Solvable potentials from below for a well between two plateaus

(a) A particle on the line has H = −d²/dx² + V with V = 12 tanh⁴x − (1/2) tanh x (ħ²/2m = 1). E₀ < E₁ < … are its levels. Bound the first levels from below, each by its own solvable potential, and enclose the spacing E₁ − E₀.
(b) As in (a), with V = 36 tanh⁴x − (1/2) tanh x.

Bounds are rounded outwards (lower ones down, upper ones up). Percentages and bounds on E₁ − E₀ come from the rounded numbers as printed.

(a) Put t = tanh x ∈ (−1, 1), so that t′ = 1 − t² and V = 12t⁴ − t/2, which tends to 25/2 on the left and 23/2 on the right.

By the min–max principle, V ≥ V₀ + C everywhere puts each level at least C above the matching level of V₀. The best V₀ can differ for each n.

Level n = 0. The Rosen–Morse potential V₀ = 6t² − t/2 has levels eₙ = 6 − (2 − n)² − (1/16)/(2 − n)² while 2 − n > 1/2, and a continuum from 11/2. Since
  V − V₀ + 3/4 = 12t⁴ − 6t² + 3/4 = 12(t² − 1/4)² ≥ 0
min–max gives E₀ ≥ 127/64 − 3/4 = 79/64.

Level n = 1. The Rosen–Morse potential V₀ = 12t² − t/2 has levels eₙ = 12 − (3 − n)² − (1/16)/(3 − n)² while 3 − n > 1/2, and a continuum from 23/2. Since
  V − V₀ + 3 = 12t⁴ − 12t² + 3 = 12(t² − 1/2)² ≥ 0
min–max gives E₁ ≥ 511/64 − 3 = 319/64.

Level n = 2. The Rosen–Morse potential V₀ = 130t²/9 − 4t/9 has levels eₙ = 130/9 − (10/3 − n)² − (4/81)/(10/3 − n)² while 10/3 − n > √2/3, and a continuum from 14. Since
  V − V₀ + 9/2 = 12t⁴ − 130t²/9 − t/18 + 9/2 = 12(t² − 3/5)² + (1 − t)(2t/45 + 1/10) + 2/25 ≥ 0
min–max gives E₂ ≥ 455/36 − 9/2 = 293/36.

Upper bounds. The eigenvalues of H on any two-dimensional subspace, its Ritz values, lie above E₀ and E₁ in turn. Take φ = sech²x and the orthogonal χ = tφ. Matrix elements are taken as (g, Hh) = ∫(g′h′ + Vgh). Averaging over the normalized φ², (n + 4)⟨tⁿ⁺¹⟩ = n⟨tⁿ⁻¹⟩, so ⟨t⟩ = 0, ⟨t²⟩ = 1/5, ⟨t³⟩ = 0, ⟨t⁴⟩ = 3/35, ⟨t⁵⟩ = 0 and ⟨t⁶⟩ = 1/21. Then
  (φ, Hφ) = ⟨12t⁴ + 4t² − t/2⟩ = 36/35 + 4/5 = 64/35
  (φ, Hχ) = ⟨12t⁵ + 6t³ − t²/2 − 2t⟩ = −1/10
  (χ, Hχ) = ⟨12t⁶ + 9t⁴ − t³/2 − 6t² + 1⟩ = 4/7 + 27/35 − 6/5 + 1 = 8/7
  ‖χ‖² = ⟨t²⟩ = 1/5
The Ritz values solve (E − 64/35)(E − 40/7) = 1/20, so E₀ ≤ 132/35 − √((68/35)² + 1/20) < 1.82 and E₁ ≤ 132/35 + √((68/35)² + 1/20) < 5.73.

So 1.23 ≤ E₀ ≤ 1.82 and 4.98 ≤ E₁ ≤ 5.73, which gives 3.16 ≤ E₁ − E₀ ≤ 4.50. Numerically (not certified) the levels are 1.760, 5.676 and 9.256, so the lower bounds 1.23, 4.98 and 8.13 miss by 14%, 18% and 29% of the first spacing.

(b) Put t = tanh x ∈ (−1, 1), so that t′ = 1 − t² and V = 36t⁴ − t/2, which tends to 73/2 on the left and 71/2 on the right.

Level n = 0. The Rosen–Morse potential V₀ = 35t²/4 − 5t/8 has levels eₙ = 35/4 − (5/2 − n)² − (25/256)/(5/2 − n)² while 5/2 − n > √5/4, and a continuum from 65/8. Since
  V − V₀ + 3/5 = 36t⁴ − 35t²/4 + t/8 + 3/5 = 36(t² − 1/8)² + (1/4)(t + 1/4)² + 7/320 ≥ 0
min–max gives E₀ ≥ 159/64 − 3/5 = 603/320.

Level n = 1. The Rosen–Morse potential V₀ = 99t²/4 − 9t/20 has levels eₙ = 99/4 − (9/2 − n)² − (81/1600)/(9/2 − n)² while 9/2 − n > 3√10/20, and a continuum from 243/10. Since
  V − V₀ + 177/40 = 36t⁴ − 99t²/4 − t/20 + 177/40 = 36(t² − 7/20)² + (9/20)(t − 1/18)² + 49/3600 ≥ 0
min–max gives E₁ ≥ 244919/19600 − 177/40 = 158189/19600.

Level n = 2. The Rosen–Morse potential V₀ = 30t² − t/2 has levels eₙ = 30 − (5 − n)² − (1/16)/(5 − n)² while 5 − n > 1/2, and a continuum from 59/2. Since
  V − V₀ + 25/4 = 36t⁴ − 30t² + 25/4 = 36(t² − 5/12)² ≥ 0
min–max gives E₂ ≥ 3023/144 − 25/4 = 2123/144.

Upper bounds. Take φ = sech⁴x and the orthogonal χ = tφ. Averaging over the normalized φ², (n + 8)⟨tⁿ⁺¹⟩ = n⟨tⁿ⁻¹⟩, so ⟨t⟩ = 0, ⟨t²⟩ = 1/9, ⟨t³⟩ = 0, ⟨t⁴⟩ = 1/33, ⟨t⁵⟩ = 0 and ⟨t⁶⟩ = 5/429. Then
  (φ, Hφ) = ⟨36t⁴ + 16t² − t/2⟩ = 12/11 + 16/9 = 284/99
  (φ, Hχ) = ⟨36t⁵ + 20t³ − t²/2 − 4t⟩ = −1/18
  (χ, Hχ) = ⟨36t⁶ + 25t⁴ − t³/2 − 10t² + 1⟩ = 60/143 + 25/33 − 10/9 + 1 = 1372/1287
  ‖χ‖² = ⟨t²⟩ = 1/9
The Ritz values solve (E − 284/99)(E − 1372/143) = 1/36, so E₀ ≤ 8020/1287 − √((4328/1287)² + 1/36) < 2.87 and E₁ ≤ 8020/1287 + √((4328/1287)² + 1/36) < 9.60.

So 1.88 ≤ E₀ ≤ 2.87 and 8.07 ≤ E₁ ≤ 9.60, which gives 5.20 ≤ E₁ − E₀ ≤ 7.72. Numerically (not certified) the levels are 2.823, 9.487 and 16.824, so the lower bounds 1.88, 8.07 and 14.74 miss by 14%, 21% and 31% of the first spacing.